LiHe⁴⁺ at a bond length of 15, lowest δ state: bounding the mean inverse distance from the nucleus of charge 3 from both sides by a moment bootstrap

An electron moves around two fixed nuclei on the z axis: A, of charge 3, at z = −7.5, and B, of charge 2, at z = 7.5. Its distances are a from A and b from B. E is the lowest level with angular momentum 2 about the z axis. In atomic units, without the constant Coulomb energy between A and B,
  H = −∇²/2 + V, with V = −3/a − 2/b.
Take it as known from a trial state that E ≤ −0.631622. The trial state's other means are not bounds, however. The task is to bound the mean inverse distance from the nucleus of charge 3 in the exact state, without a basis set.

The configurations are |a − b| ≤ 15 ≤ a + b. Let c = (a² + b² − 225)/(2ab), the cosine of the angle between the directions to A and B. The lowest state is unique and has no nodes beyond those that its symmetry forces, so it is χ times a function of a and b, where χ = (x + iy)². As ∇²χ = 0, ∇²(χf) = χΔf, where Δf = ∇²f + 2∇χ·∇f/χ. Then
  |∇a|² = 1, |∇b|² = 1, ∇a·∇b = c, Δa = 6/a, Δb = 6/b.
The quantity to bound is the mean of O = 1/a. In the trial state, which comes from a large variational calculation, this mean is about 0.3341 (computed).

Let ψ be the lowest state, ⟨X⟩ the mean of X with weight |ψ|², and g = ∇ ln(ψ/χ). For any function f, ⟨f(H − E)⟩ = 0, which after integrating by parts reads
  ⟨f|g|²/2 + f(V − E) − Δf/4⟩ = 0.
For any vector field Y, integrating by parts gives
  ⟨Y·g + div Y/2⟩ = 0,
where div includes the weight |χ|², so that div(h∇v) = ∇h·∇v + hΔv. Here Y and ∇f must stay bounded near the charges, have no jumps, and grow at most like a power, so that no boundary term is left. The bootstrap keeps a few of these identities, forgets that they come from a wave function, and allows any probability distribution of the configuration and of g that satisfies them. The bound is the most extreme mean of any allowed distribution. An identity that this distribution already satisfies can't improve it alone. One that it violates may not either, if other distributions tie with it. To prove a bound, add the identities with multipliers, so that f and Y become sums. Completing the square in g gives
  ⟨f(V − E) − Δf/4 + div Y/2 − |Y|²/(2f)⟩ ≤ 0, provided that f ≥ 0.
As f ≥ 0, this stays true with E raised to −0.631622. Call the function in these brackets U. Then if O + U ≥ C everywhere, ⟨O⟩ ≥ C, and if O − U ≤ C everywhere, ⟨O⟩ ≤ C. “Proved” means that this was verified rigorously for all configurations by Bernstein subdivision. Proved bounds are rounded outwards. Limits are for ε → 0⁺, and a vanishing probability can still add to a mean that is large there. The distributions are rounded, so they meet even the kept identities only to within about 3% of their terms.

Each round scans a list of 27 simple identities for single additions, taking each f with its matching Y. It also looks for groups, by adding all the identities up to some degree and, if they gain, dropping the least useful in turn. It sets aside additions that gain too little, are numerically doubtful, or would bring more than 6 new identities or 14 in all. Of the rest it keeps the one with the largest estimate of ln(old gap/new gap)/(n + 1), even if another has a better bound. Here n is the number of identities added, and the gap is to the trial state's mean of O. Any other additions shown are picked afterwards, and only if their bounds are worse and don't nearly tie. The tests on the distributions also come afterwards, and play no part in the choice.

First the lower bound. Start with (1), (2) and (3):
  (1) f = 1: ⟨|g|²⟩/2 − 3⟨1/a⟩ − 2⟨1/b⟩ − E = 0.
  (2) Y = ∇a: ⟨∇a·g⟩ + 3⟨1/a⟩ = 0.
  (3) Y = ∇b: ⟨∇b·g⟩ + 3⟨1/b⟩ = 0.
With f = 0.33 and Y = 0.22∇b, ⟨O⟩ ≥ 0.135 is proved.
The allowed distribution with the smallest ⟨O⟩ is about this one (computed), which no wave function has:
  probability 0.54 at a = 5, b = 20 (on the axis, on the side of A), with g = −0.667∇b
  probability 0.27 at a = 20, b = 5 (on the axis, on the side of B), with g = −0.667∇b
  probability 0.19 at a = 12.5, b = 2.5 (between A and B, on the side of B), with g = −0.667∇b
  probability 0.064ε at a = 15 + ε, b = ε (at B), with g = −0.667∇b

Round 1. Some of the candidate identities, tested on this distribution with E = −0.631622:
  (4) f = b: ⟨b|g|²⟩/2 − 3⟨1/b⟩/2 − 2 − 3⟨b/a⟩ − E⟨b⟩ = 0.
    Here the left side is 2.81 − 0.33 − 2.00 − 6.80 + 7.97 ≈ 1.65.
  (5) Y = b∇a: ⟨b∇a·g⟩ + 3⟨b/a⟩ + ⟨c⟩/2 = 0.
    Here the left side is −7.79 + 6.80 + 0.31 ≈ −0.68.
  (6) Y = b∇b: ⟨b∇b·g⟩ + 7/2 = 0.
    Here the left side is −8.42 + 3.50 ≈ −4.92.
  (7) f = a³: ⟨a³|g|²⟩/2 − 6⟨a⟩ − 2⟨a³/b⟩ − 3⟨a²⟩ − E⟨a³⟩ = 0.
    Here the left side is 580 − 60 − 1600 − 450 + 1640 ≈ 110.
  (8) Y = a³∇b: ⟨a³∇b·g⟩ + 3⟨a³/b⟩ + 3⟨a²c⟩/2 = 0.
    Here the left side is −1730 + 2400 + 140 ≈ 810.
  (9) Y = a³∇a: ⟨a³∇a·g⟩ + 9⟨a²⟩/2 = 0.
    Here the left side is −1240 + 680 ≈ −560.
  (10) f = a: ⟨a|g|²⟩/2 − 3⟨1/a⟩/2 − 3 − 2⟨a/b⟩ − E⟨a⟩ = 0.
    Here the left side is 2.33 − 0.21 − 3.00 − 6.25 + 6.62 ≈ −0.51.
  (11) Y = a∇a: ⟨a∇a·g⟩ + 7/2 = 0.
    Here the left side is −3.82 + 3.50 ≈ −0.32.
  (12) Y = a∇b: ⟨a∇b·g⟩ + 3⟨a/b⟩ + ⟨c⟩/2 = 0.
    Here the left side is −6.99 + 9.38 + 0.31 ≈ 2.70.
Adding identities to those kept so far would give (computed):
  (4), (5) and (6): ⟨O⟩ ≥ 0.223
  (7), (8) and (9): ⟨O⟩ ≥ 0.290
  (10), (11) and (12): ⟨O⟩ ≥ 0.229
Keep (7), (8) and (9). Leaving one of them out would give, for example (computed):
  (7) and (8) alone: ⟨O⟩ ≥ 0.285
  (7) and (9) alone: no gain (meaning under about 1% of what is left to gain)
With f = 2.32 + 0.0005a³ and Y = (2 − 0.0003a³)∇a + (0.07 + 0.0008a³)∇b, ⟨O⟩ ≥ 0.288 is proved.
The allowed distribution with the smallest ⟨O⟩ is about this one (computed), which no wave function has:
  probability 0.5057 at a = 2.8, b = 17.8 (on the axis, on the side of A), with g = −0.855∇a − 0.038∇b
  probability 0.41 at a = 4.25, b = 10.75 (between A and B, on the side of A), with g = −0.838∇a − 0.056∇b
  probability 0.084 at a = 7.7, b = 22.7 (on the axis, on the side of A), with g = −0.731∇a − 0.17∇b
  probability 0.0003 at a = 25, b = 30 (on the side of A), with g = 0.27∇a − 1.24∇b
  probability 0.00062ε at a = 15 + ε, b = ε (at B), with g = −0.246∇a − 0.691∇b

Round 2. Some of the candidate identities, tested on this distribution with E = −0.631622:
  (4) as above.
    Here the left side is 5.7 − 0.1 − 2.0 − 13.5 + 9.7 ≈ −0.2.
  (5) as above.
    Here the left side is −13.2 + 13.5 + 0.09 ≈ 0.4.
  (6) as above.
    Here the left side is −6.32 + 3.50 ≈ −2.82.
  (12) as above.
    Here the left side is −0.492 + 0.839 + 0.090 ≈ 0.437.
Adding identities to those kept so far would give (computed):
  (4), (5) and (6): ⟨O⟩ ≥ 0.316
  (4), (5) and (12): ⟨O⟩ ≥ 0.322
  (5): no gain
  (12): ⟨O⟩ ≥ 0.292
Keep (4), (5) and (12). Leaving one of them out would give, for example (computed):
  (4) and (12) alone: ⟨O⟩ ≥ 0.313
  (4) and (5) alone: ⟨O⟩ ≥ 0.315
With f = 3.961 + 0.318b + 0.00012a³ and Y = (3.9 + 0.3b − 0.00062a³)∇a + (0.156 + 0.09a + 0.0005a³)∇b, ⟨O⟩ ≥ 0.3218 is proved.
The allowed distribution with the smallest ⟨O⟩ is about this one (computed), which no wave function has:
  probability 0.8089999998 at a = 4.37, b = 15.22 (on the side of A), with g = −0.955∇a − 0.067∇b
  probability 0.1 at a = 2.7, b = 12.3 (between A and B, on the side of A), with g = −0.962∇a − 0.052∇b
  probability 0.057 at a = 0.6, b = 15.6 (on the axis, on the side of A), with g = −0.962∇a − 0.024∇b
  probability 0.032 at a = 6.6, b = 21.6 (on the axis, on the side of A), with g = −0.939∇a − 0.082∇b
  probability 0.002 at a = 15.72, b = 2.23 (on the side of B), with g = −0.421∇a − 0.684∇b
  probability 0.0000000002 at a = 1005, b = 1020 (on the axis, on the side of A), with g = 5.15∇a − 4.16∇b

Round 3. Some of the candidate identities, tested on this distribution with E = −0.631622:
  (13) Y = a²∇a: ⟨a²∇a·g⟩ + 4⟨a⟩ = 0.
    Here the left side is −17.4 + 16.3 ≈ −1.1.
  (14) f = ab: ⟨ab|g|²⟩/2 − 3⟨a/b⟩/2 − 3⟨b/a⟩/2 − 2⟨a⟩ − 3⟨b⟩ − ⟨c⟩/2 − E⟨ab⟩ = 0.
    Here the left side is 29.4 − 0.4 − 7.3 − 8.2 − 45.4 − 0.07 + 39.3 ≈ 7.3.
  (15) Y = ab∇b: ⟨ab∇b·g⟩ + 7⟨a⟩/2 + ⟨bc⟩/2 = 0.
    Here the left side is −15.8 + 14.3 + 1.4 ≈ −0.1.
  (10) as above.
    Here the left side is 1.92 − 0.48 − 3.00 − 0.56 + 2.58 ≈ 0.46.
  (11) as above.
    Here the left side is −3.94 + 3.50 ≈ −0.44.
  (16) Y = b²∇a: ⟨b²∇a·g⟩ + 3⟨b²/a⟩ + ⟨bc⟩ = 0.
    Here the left side is −224 + 222 + 3 ≈ 1.
  (17) Y = ab∇a: ⟨ab∇a·g⟩ + 7⟨b⟩/2 + ⟨ac⟩/2 = 0.
    Here the left side is −60.3 + 52.9 + 0.3 ≈ −7.1.
Adding identities to those kept so far would give (computed):
  (13): ⟨O⟩ ≥ 0.3226
  (10) and (11): ⟨O⟩ ≥ 0.3234
  (16): no gain
  (11): ⟨O⟩ ≥ 0.3232
  (14), (15) and (17): ⟨O⟩ ≥ 0.3285
Keep (14), (15) and (17). Leaving one of them out would give, for example (computed):
  (14) and (15) alone: ⟨O⟩ ≥ 0.3234
  (14) and (17) alone: ⟨O⟩ ≥ 0.3280
With f = 1.88028 − 0.118b + 0.0399ab + 0.00003a³ and Y = (1.579 − 0.1b + 0.04ab − 0.0005a³)∇a + (−0.081 + 0.06a − 0.0009ab + 0.0005a³)∇b, ⟨O⟩ ≥ 0.3282 is proved.

Round 4. Adding identities to those kept so far would give (computed):
  (13): ⟨O⟩ ≥ 0.3312
  (11): ⟨O⟩ ≥ 0.3311
Keep (13). With f = 3.648 − 0.2b + 0.0422ab + 0.00021a³ and Y = (2.91 − 0.15b + 0.011a² + 0.04ab − 0.0012a³)∇a + (−0.0274 + 0.054a − 0.0025ab + 0.001a³)∇b, ⟨O⟩ ≥ 0.331 is proved.

Now the upper bound. Start with (1), (2) and (3).
With f = 0.296 and Y = 0.63∇a + 0.2∇b, ⟨O⟩ ≤ 0.98 is proved.
The allowed distribution with the largest ⟨O⟩ is about this one (computed), which no wave function has:
  probability 1 at a = 20, b = 5 (on the axis, on the side of B), with g = −2.13∇a − 0.676∇b
  probability 0.92ε at a = ε, b = 15 + ε (at A), with g = −2.13∇a − 0.676∇b
  probability 0.77ε at a = 15 + ε, b = ε (at B), with g = −2.13∇a − 0.676∇b

Round 1. Some of the candidate identities, tested on this distribution with E = −0.631622:
  (4) as above.
    Here the left side is 19.7 − 1.5 − 2.0 − 42.2 + 3.2 ≈ −22.8.
  (5) as above.
    Here the left side is −14.0 + 42.2 + 0.5 ≈ 28.7.
  (6) as above.
    Here the left side is −14.0 + 3.5 ≈ −10.5.
  (11) as above.
    Here the left side is −56.1 + 3.5 ≈ −52.6.
  (7) as above.
    Here the left side is 31500 − 100 − 8400 − 1200 + 5100 ≈ 26900.
  (9) as above.
    Here the left side is −22400 + 1800 ≈ −20600.
  (8) as above.
    Here the left side is −22400 + 12600 + 600 ≈ −9200.
  (18) f = a²: ⟨a²|g|²⟩/2 − 7/2 − 2⟨a²/b⟩ − 3⟨a⟩ − E⟨a²⟩ = 0.
    Here the left side is 1570 − 4 − 510 − 60 + 250 ≈ 1250.
  (13) as above.
    Here the left side is −1120 + 80 ≈ −1040.
  (19) Y = a²∇b: ⟨a²∇b·g⟩ + 3⟨a²/b⟩ + ⟨ac⟩ = 0.
    Here the left side is −1120 + 760 + 20 ≈ −340.
  (10) as above.
    Here the left side is 78.7 − 1.5 − 3.0 − 31.1 + 12.6 ≈ 55.7.
  (12) as above.
    Here the left side is −56.1 + 46.7 + 0.5 ≈ −8.9.
Adding identities to those kept so far would give (computed):
  (4), (5) and (6): ⟨O⟩ ≤ 0.39
  (4), (5) and (11): ⟨O⟩ ≤ 0.35
  (7), (8) and (9): ⟨O⟩ ≤ 0.37
  (13), (18) and (19): ⟨O⟩ ≤ 0.39
  (10), (11) and (12): ⟨O⟩ ≤ 0.44
Keep (4), (5) and (11). Leaving one of them out would give, for example (computed):
  (4) and (5) alone: ⟨O⟩ ≤ 0.41
  (4) and (11) alone: ⟨O⟩ ≤ 0.71
With f = 0.015 + 0.22b and Y = (−0.1 − 0.0032a + 0.25b)∇a + 0.19∇b, ⟨O⟩ ≤ 0.356 is proved.
The allowed distribution with the largest ⟨O⟩ is about this one (computed), which no wave function has:
  probability 0.587 at a = 2.96, b = 15.39 (on the side of A), with g = −1.1∇a − 0.056∇b
  probability 0.34 at a = 2.5, b = 15.1 (on the side of A), with g = −1.1∇a − 0.057∇b
  probability 0.047 at a = 20, b = 5 (on the axis, on the side of B), with g = −0.974∇a − 0.17∇b
  probability 0.014 at a = 14.6, b = 0.4 (between A and B, on the side of B), with g = 0.45∇a − 1.84∇b
  probability 0.012 at a = 0.8, b = 14.2 (between A and B, on the side of A), with g = −1.1∇a − 0.061∇b

Round 2. Some of the candidate identities, tested on this distribution with E = −0.631622:
  (10) as above.
    Here the left side is 2.76 − 0.53 − 3.00 − 1.74 + 2.36 ≈ −0.15.
  (6) as above.
    Here the left side is −3.84 + 3.50 ≈ −0.34.
  (12) as above.
    Here the left side is −2.23 + 2.61 + 0.10 ≈ 0.48.
  (20) f = b³: ⟨b³|g|²⟩/2 − 6⟨b⟩ − 3⟨b³/a⟩ − 2⟨b²⟩ − E⟨b³⟩ = 0.
    Here the left side is 2070 − 90 − 3700 − 440 + 2120 ≈ −40.
  (21) Y = b³∇a: ⟨b³∇a·g⟩ + 3⟨b³/a⟩ + 3⟨b²c⟩/2 = 0.
    Here the left side is −3720 + 3700 + 60 ≈ 40.
  (22) Y = b³∇b: ⟨b³∇b·g⟩ + 9⟨b²⟩/2 = 0.
    Here the left side is −848 + 991 ≈ 143.
Adding identities to those kept so far would give (computed):
  (6): ⟨O⟩ ≤ 0.3541
  (20), (21) and (22): ⟨O⟩ ≤ 0.3531
  (10) and (12): ⟨O⟩ ≤ 0.3481
Keep (10) and (12). Leaving one of them out would give, for example (computed):
  (10) alone: ⟨O⟩ ≤ 0.3505
  (12) alone: ⟨O⟩ ≤ 0.3538
With f = 1.21 − 0.08a + 0.326b and Y = (1.01 − 0.091a + 0.36b)∇a + (0.294 + 0.007a)∇b, ⟨O⟩ ≤ 0.3486 is proved.
The allowed distribution with the largest ⟨O⟩ is about this one (computed), which no wave function has:
  probability 0.668 at a = 3.3, b = 14.36 (on the side of A), with g = −1.04∇a − 0.056∇b
  probability 0.2 at a = 1.93, b = 16.76 (on the side of A), with g = −1.05∇a − 0.047∇b
  probability 0.12 at a = 2.9, b = 15 (on the side of A), with g = −1.05∇a − 0.054∇b
  probability 0.008 at a = 29, b = 14 (on the axis, on the side of B), with g = −0.988∇a − 0.14∇b
  probability 0.004 at a = 14.2, b = 0.8 (between A and B, on the side of B), with g = −0.017∇a − 1.18∇b
  probability 0.19ε at a = 1/ε + 15, b = 1/ε (far away, on the axis, on the side of B), with g = −1.09∇a − 0.028∇b

Round 3. Some of the candidate identities, tested on this distribution with E = −0.631622:
  (7) as above.
    Here the left side tends to +∞.
  (9) as above.
    Here the left side tends to −∞.
  (8) as above.
    Here the left side tends to −∞.
  (6) as above.
    Here the left side is −3.73 + 3.50 ≈ −0.23.
  (14) as above.
    Here the left side tends to +∞.
  (17) as above.
    Here the left side tends to −∞.
  (15) as above.
    Here the left side tends to −∞.
  (18) as above.
    Here the left side tends to +∞.
  (13) as above.
    Here the left side tends to −∞.
  (19) as above.
    Here the left side tends to −∞.
Adding identities to those kept so far would give (computed):
  (7), (8) and (9): ⟨O⟩ ≤ 0.3373
  (6): ⟨O⟩ ≤ 0.3478
  (14), (15) and (17): ⟨O⟩ ≤ 0.3382
  (13), (18) and (19): ⟨O⟩ ≤ 0.3362
Keep (13), (18) and (19). Leaving one of them out would give, for example (computed):
  (13) and (18) alone: ⟨O⟩ ≤ 0.3387
  (18) and (19) alone: ⟨O⟩ ≤ 0.3368
With f = 5.8802 − 0.71a + 0.32109b + 0.0212a² and Y = (5.5805 − 0.694a + 0.34b + 0.02a²)∇a + (0.26755 + 0.06a − 0.0036a²)∇b, ⟨O⟩ ≤ 0.3363 is proved.
The allowed distribution with the largest ⟨O⟩ is about this one (computed), which no wave function has:
  probability 0.512 at a = 4.4, b = 15.8 (on the side of A), with g = −1.01∇a − 0.056∇b
  probability 0.25 at a = 2.525, b = 12.475 (between A and B, on the side of A), with g = −0.996∇a − 0.048∇b
  probability 0.17 at a = 1.64, b = 16.64 (on the axis, on the side of A), with g = −∇a − 0.035∇b
  probability 0.063 at a = 3.4, b = 18.4 (on the axis, on the side of A), with g = −1.01∇a − 0.045∇b
  probability 0.005 at a = 13.6, b = 5.1 (on the side of B), with g = −0.884∇a − 0.23∇b

Round 4. Some of the candidate identities, tested on this distribution with E = −0.631622:
  (23) Y = b²∇b: ⟨b²∇b·g⟩ + 4⟨b⟩ = 0.
    Here the left side is −82.4 + 60.9 ≈ −21.5.
  (24) f = b²: ⟨b²|g|²⟩/2 − 7/2 − 3⟨b²/a⟩ − 2⟨b⟩ − E⟨b²⟩ = 0.
    Here the left side is 122 − 4 − 238 − 30 + 149 ≈ −1.
  (16) as above.
    Here the left side is −240 + 238 + 3 ≈ 1.
  (15) as above.
    Here the left side is −14.9 + 12.1 + 1.7 ≈ −1.1.
  (6) as above.
    Here the left side is −4.24 + 3.50 ≈ −0.74.
Adding identities to those kept so far would give (computed):
  (23): ⟨O⟩ ≤ 0.33522
  (16), (23) and (24): ⟨O⟩ ≤ 0.33522
  (15): ⟨O⟩ ≤ 0.33512
  (16): ⟨O⟩ ≤ 0.33583
  (6): ⟨O⟩ ≤ 0.33503
Keep (6). With f = 7.028 − 0.81a + 0.0909b + 0.023a² and Y = (6.976 − 0.7901a + 0.09b + 0.022a²)∇a + (0.1388 + 0.057a − 0.0035b − 0.004a²)∇b, ⟨O⟩ ≤ 0.33507 is proved.

Together, 0.331 ≤ ⟨O⟩ ≤ 0.33507.